A stack of six layers of electrons and holes

Fermions with the Coulomb interaction fill parallel planes, each with density 1/(πr_s²) and a neutralizing background in that plane, with no tunnelling. In Hartree units, we bound the ground-state energy per particle, ε, for d = 8, 15 and 40.

Layer | Height z | Charge | r_s | Flavours | Principal masses
1 | 0 | −1 | 30 | 4 | 5
2 | d | −1 | 15 | 4 | 1, 5
3 | 2d | −1 | 15 | 6 | 1, 2
4 | 3d | 1 | 30 | 6 | 0.5, 1
5 | 5d | 1 | 15 | 2 | 0.5, 1
6 | 6d | 1 | 30 | 2 | 5, 25

Bounds on ε are rounded outwards (lower ones down, upper ones up). Gaps and the trial's gain come from the printed numbers.

A layer with ν flavours has kinetic energy at least t = 1/(ν m r_s²), and its Fermi sea has the exchange energy −8/(3π√ν r_s), with m the masses' geometric mean and exchange reduced by the ellipse. From above, each layer is independently a sea, a polarized sea or a crystal (a polarized determinant of Gaussians on a triangular lattice). Let x be its share of the particles.

Layer | Share x | t | Exchange | Best state | Kinetic | Potential
1 | 1/15 | 0.0000556 | −0.0141 | crystal | 0.00117 | −0.03555
2 | 4/15 | 0.000497 | −0.0272 | crystal | 0.00631 | −0.06753
3 | 4/15 | 0.000524 | −0.0229 | crystal | 0.00789 | −0.06753
4 | 1/15 | 0.000262 | −0.0115 | crystal | 0.00394 | −0.03377
5 | 4/15 | 0.00314 | −0.0397 | crystal | 0.01154 | −0.06495
6 | 1/15 | 0.0000497 | −0.0192 | crystal | 0.000961 | −0.03592
So Σxt = 0.00113 and ε ≤ −0.0530.

From below (Onsager, Lieb–Narnhofer), smear each charge of layer i, and its background, over a ball of radius Rᵢ, and let zᵢⱼ be the layers' distances. By Newton's theorem that can only lower repulsion, and leaves attraction alone if Rᵢ + Rⱼ ≤ zᵢⱼ. The smeared energy is positive, once the self-energies 3x/(5R) are added. A sheet's potential is −2πn|z|, so unsmearing the backgrounds costs xᵢ⟨|zᵢⱼ + h − h′| − zᵢⱼ⟩/r_s,j² for each ordered pair of layers, h and h′ being heights in their balls. Within a layer that's 18xR/(35r_s²). For hollow shells 3/5 and 18/35 become 1/2 and 2/3.

d = 8 | 1 | 2 | 3 | 4 | 5 | 6
R | 15.8 | 12.5 | 5.2 | 2.8 | 14.9 | 16.1
R/r_s | 0.53 | 0.83 | 0.35 | 0.093 | 0.99 | 0.54
self-energy | 0.00253 | 0.01280 | 0.03077 | 0.01429 | 0.01074 | 0.00248
own background | 0.00060 | 0.00762 | 0.00317 | 0.00011 | 0.00908 | 0.00061
Opposite charges about touch for 3–4 (5.2 + 2.8 ≤ 8). The overlap 5–6 (14.9 + 16.1 > 8) costs 0.00138, 1–2 (15.8 + 12.5 > 8) costs 0.00111 and 2–3 (12.5 + 5.2 > 8) costs 0.00107. The remaining overlaps 1–3 and 4–5 together cost less than 0.00001. So ε ≥ 0.00113 − 0.07361 − 0.02119 − 0.00357, which certifies −0.0973.

d = 15 | 1 | 2 | 3 | 4 | 5 | 6
R | 19.6 | 14.7 | 9.3 | 5.7 | 15.5 | 19.5
R/r_s | 0.65 | 0.98 | 0.62 | 0.19 | 1.0 | 0.65
self-energy | 0.00204 | 0.01088 | 0.01720 | 0.00702 | 0.01032 | 0.00205
own background | 0.00075 | 0.00896 | 0.00567 | 0.00022 | 0.00945 | 0.00074
Opposite charges about touch for 3–4 (9.3 + 5.7 ≤ 15). The overlap 5–6 (15.5 + 19.5 > 15) costs 0.00050, 1–2 (19.6 + 14.7 > 15) costs 0.00046 and 2–3 (14.7 + 9.3 > 15) costs 0.00021. So ε ≥ 0.00113 − 0.04951 − 0.02579 − 0.00117, which certifies −0.0754.

d = 40 | 1 | 2 | 3 | 4 | 5 | 6
R | 31.8 | 16.2 | 15.8 | 24.2 | 16.2 | 31.8
R/r_s | 1.1 | 1.1 | 1.1 | 0.81 | 1.1 | 1.1
self-energy | 0.00126 | 0.00988 | 0.01013 | 0.00165 | 0.00988 | 0.00126
own background | 0.00121 | 0.00987 | 0.00963 | 0.00092 | 0.00987 | 0.00121
Opposite charges about touch for 3–4 (15.8 + 24.2 ≤ 40). The overlaps 1–2 and 5–6 together cost less than 0.00001. So ε ≥ 0.00113 − 0.03406 − 0.03271 − 0.00001, which certifies −0.0657.

ε ≥ | d = 8 | d = 15 | d = 40
equal shells | −0.1340 (R = 4) | −0.0845 (R = 7.5) | −0.0699 (R = 14.1)
unequal shells | −0.0932 | −0.0751 | −0.0682
unequal balls | −0.0973 | −0.0754 | −0.0657
best gap/0.0541, the trial's gain over Σxt | 74% | 41% | 23%